Classical Heisenberg spins on the simple cubic lattice, with J₁, J₂ and J₃

The infinite simple cubic lattice consists of the integer points (x, y, z), with metric R² = x² + y² + z². Each site has a classical unit vector S in three dimensions, and H = Σ J Sᵢ·Sⱼ, counting each pair once, with couplings labelled by symmetry class.

class | R² | example | pairs per site
1 | 1 | (0,0,0) to (1,0,0) | 3
2 | 2 | (0,0,0) to (1,1,0) | 6
3 | 3 | (0,0,0) to (1,1,1) | 4

Bound the ground-state energy per site, E₀, for (J₁, J₂, J₃) = (−10, −3, 4), (−3, 2, −1), (−8, 3, −1) and (3, 2, −1).

The Luttinger–Tisza method relaxes |S| = 1 on every site to ⟨|S|²⟩ = 1 on average. The energy is then a quadratic form in Fourier modes, so E₀ ≥ min λ(k), where λ is Λ = ½ Σ J e^(ik·r), summed over the separations r. Here k·r = ux + vy + wz.
Λ = J₁(cos u + cos v + cos w) + 2J₂(cos u cos v + cos u cos w + cos v cos w) + 4J₃ cos u cos v cos w

Symmetric points of the zone give:
k₁ = (0°, 0°, 0°): 3J₁ + 6J₂ + 4J₃
k₂ = (180°, 0°, 0°): J₁ − 2J₂ − 4J₃
k₃ = (180°, 180°, 0°): 4J₃ − J₁ − 2J₂
k₄ = (180°, 180°, 180°): 6J₂ − 3J₁ − 4J₃

For (−10, −3, 4), in terms of each class's mean C = ⟨Sᵢ·Sⱼ⟩, the energy per site is E = −30C₁ − 18C₂ + 16C₃ ≥ −64. A squared sum of the spins a, b, c, … of a cluster is never negative, and averaging it over the cluster's symmetry images constrains these means. Brackets give the classes of its pairs.
On the rectangle a (0,0,0), b (1,1,0), c (0,0,1), d (1,1,1) [ac, bd in class 1; ab, cd in 2; ad, bc in 3], ⟨|b + c − a − d|²⟩ = 4 − 4C₁ − 4C₂ + 4C₃, so L₁ = 1 − C₁ − C₂ + C₃ ≥ 0. So E + 32 = 16L₁ + 14(1 − C₁) + 2(1 − C₂) ≥ 0.
In floating point, λ = −32, −20, 32, −4 at the symmetric points. The least found is −32, at k₁.
Collinear spins at azimuth k·r on the site at r, with k = (0°, 0°, 0°), all at polar angle 90° (as whenever none is given), have C = (1, 1, 1) and E = −32. So E₀ = −32. Relative to the size of the upper bound, the gaps were 100% (bonds) and 0 (squares).

For (−3, 2, −1), E = −9C₁ + 12C₂ − 4C₃ ≥ −25.
On the octahedron a (0,0,0), b (0,1,0), c (1,1,0), d (0,0,1), e (1,0,1), f (1,1,1) [ab, ad, bc, cf, de, ef in 1; ac, ae, bd, bf, ce, df in 2; af, be, cd in 3], ⟨|b + d + f − a − c − e|²⟩ = 6 − 12C₁ + 12C₂ − 6C₃, so L₂ = 1 − 2C₁ + 2C₂ − C₃ ≥ 0.
On a (0,0,0), b (1,0,0), c (0,1,0), d (1,1,0), e (0,0,1), f (1,0,1), g (0,1,1) [ab, ac, ae, bd, bf, cd, cg, ef, eg in 1; ad, af, ag, bc, be, ce, df, dg, fg in 2; bg, cf, de in 3], ⟨|a − b − c + 2d − e + 2f + 2g|²⟩ = 16 − 30C₁ + 42C₂ − 12C₃, so L₃ = 8 − 15C₁ + 21C₂ − 6C₃ ≥ 0. So E + 5 = (3/4)L₂ + (1/2)L₃ + (1/4)(1 − C₃) ≥ 0.
Here λ = −1, −3, −5, 25 at the symmetric points. The least found is −5, at k₃.
Collinear spins with k = (180°, 180°, 0°) have C = (−1/3, −1/3, 1) and E = −5. So E₀ = −5. The gaps were 400% (bonds) and 0 (squares). The lower bound used only ⟨|S|²⟩ = 1, so it holds for every mode. The uniform mode has eigenvalue −1, so at magnetization M, E ≥ −5 + 4M², and a field h ≥ 8, which adds −hM, saturates the spins.

For (−8, 3, −1), E = −24C₁ + 18C₂ − 4C₃ ≥ −46.
On the sites of L₃, ⟨|3a − 2b − 2c + d − 2e + f + g|²⟩ = 24 − 60C₁ + 48C₂ − 12C₃, so L₄ = 2 − 5C₁ + 4C₂ − C₃ ≥ 0. So E + 10 = (2/3)L₁ + (14/3)L₄ ≥ 0.
Here λ = −10, −10, −2, 46 at the symmetric points. The least found is −10, at k₁ and k₂.
Collinear spins with k = (180°, 0°, 0°) have C = (1/3, −1/3, −1) and E = −10. So E₀ = −10. The gaps were 360% (bonds) and 0 (squares).

For (3, 2, −1), E = 9C₁ + 12C₂ − 4C₃ ≥ −25.
On the regular tetrahedron a (0,0,0), b (1,1,0), c (1,0,1), d (0,1,1) [all pairs in class 2], ⟨|a + b + c + d|²⟩ = 4 + 12C₂, so L₅ = 1 + 3C₂ ≥ 0.
On the square a (0,0,0), b (1,0,0), c (0,1,0), d (1,1,0) [ab, ac, bd, cd in 1; ad, bc in 2], ⟨|a + b + c + d|²⟩ = 4 + 8C₁ + 4C₂, so L₆ = 1 + 2C₁ + C₂ ≥ 0. So E + 11 = (5/2)L₅ + (9/2)L₆ + 4(1 − C₃) ≥ 0.
Here λ = 17, 3, −11, 7 at the symmetric points. The least found is −11, at k₃.
Collinear spins with k = (180°, 180°, 0°) have C = (−1/3, −1/3, 1) and E = −11. So E₀ = −11. The gaps were 127% (bonds) and 0 (squares).